Two unequal rooms joined by two doors

The hard box 0 < x < 15, 0 < y < 9 has a thin hard wall at x = 9, open for 0 < y < 1 and 4 < y < 9. Bound the lowest levels of the continuum −∇².

Bounds, including those on the lowest level's shift, are rounded outwards (lower ones down, upper ones up). Gaps, percentages and the shift come from the printed numbers.

Without the wall, the first levels are 34π²/2025 = 0.1657 and 61π²/2025 = 0.2973. With the doors shut, the first is 2π²/81 = 0.2436939. At energy E, the mode sin qy with q = mπ/9 has κ = √(q² − E), and with unit value at the wall and zero at both ends, its slope drops there by D = κ(coth 9κ + coth 6κ).

Weinstein's method lowers the levels by relaxing ψ = 0 on the wall to the single condition ∫gψ dy = 0. Take g = 1 on (1.25, 3.75) and 6 on (3.75, 4), so that G = ∫g sin qy dy = [cos(5q/4) + 5 cos(15q/4) − 6 cos(4q)]/q. At E = 0.219:

m | κ | D | G | G²/D ≤
1 | 0.311694i | −0.9877 | 3.319 | −11.15
2 | 0.5181 | 1.038 | 2.794 | 7.53
3 | 0.9368 | 1.874 | −0.264 | 0.04
4 | 1.3155 | 2.631 | −1.626 | 1.01
5 | 1.6814 | 3.363 | −0.195 | 0.02
6 | 2.0414 | 4.083 | 1.019 | 0.26
7 | 2.398 | 4.796 | −0.077 | 0.01
8 | 2.753 | 5.506 | −1.605 | 0.47
9 | 3.1065 | 6.213 | −1.010 | 0.17
10 | 3.459 | 6.918 | 0.844 | 0.11

The later terms add at most 1.45, for a total of at most −0.08. A negative total means that the constraint removes the one level below E, so λ₁ ≥ 0.219. From above, let ψ solve −∇²ψ = Eψ in each room. Across the doors it is piecewise linear, with 0 at the ends and 0 at 0.5, 2 at 4.5 and 3 at 6.5. Its transform is F = [−4 sin(4q) + 7/2 sin(9q/2) + 17/10 sin(13q/2)]/q². At E = 0.223:

m | κ | D | F | F²D ≤
1 | 0.31805i | −1.221 | 7.083 | −61.25
2 | 0.51419 | 1.0306 | −6.2420 | 40.16
3 | 0.9347 | 1.869 | 0.7424 | 1.04
4 | 1.314 | 2.628 | 1.617 | 6.88
5 | 1.680 | 3.360 | −0.219 | 0.17
6 | 2.0405 | 4.081 | −0.454 | 0.85
7 | 2.3974 | 4.795 | −0.407 | 0.80
8 | 2.7523 | 5.505 | 0.365 | 0.74
9 | 3.106 | 6.212 | 0.527 | 1.73
10 | 3.4586 | 6.917 | −0.413 | 1.18

The later terms add at most 4.76, for a total of at most −2.94. This has the sign of ∫|∇ψ|² − Eψ², so λ₁ ≤ 0.223. With several functions of each kind the sums become matrices, whose negative eigenvalues count the levels. The first row below starts afresh, with a constant g on each piece of wall and a single hat function in each door, and later rows subdivide these, most finely near the wall's tips.

functions g, ψ | λ₁ | λ₂ | λ₃ | λ₄ | λ₁'s gap/shift | time
1, 2 | 0.213 to 0.228 | 0.323 to 0.347 | 0.519 to 0.534 | 0.6055 to 0.6091 | 65% | 80 ms
6, 5 | 0.2198 to 0.2217 | 0.3334 to 0.3365 | 0.5265 to 0.5296 | 0.6060 to 0.6070 | 8.2% | 90 ms
12, 12 | 0.22027 to 0.22063 | 0.3340 to 0.3347 | 0.5268 to 0.5274 | 0.6061 to 0.6064 | 1.5% | 0.1 s
24, 27 | 0.220393 to 0.220434 | 0.3342 to 0.3344 | 0.5269 to 0.5271 | 0.6062 to 0.6063 | 0.18% | 0.2 s

The shift of λ₁ from the shut room is 0.02325 to 0.02331, and the table divides by the first. That is 30% of what removing the wall would give, with 67% of it open.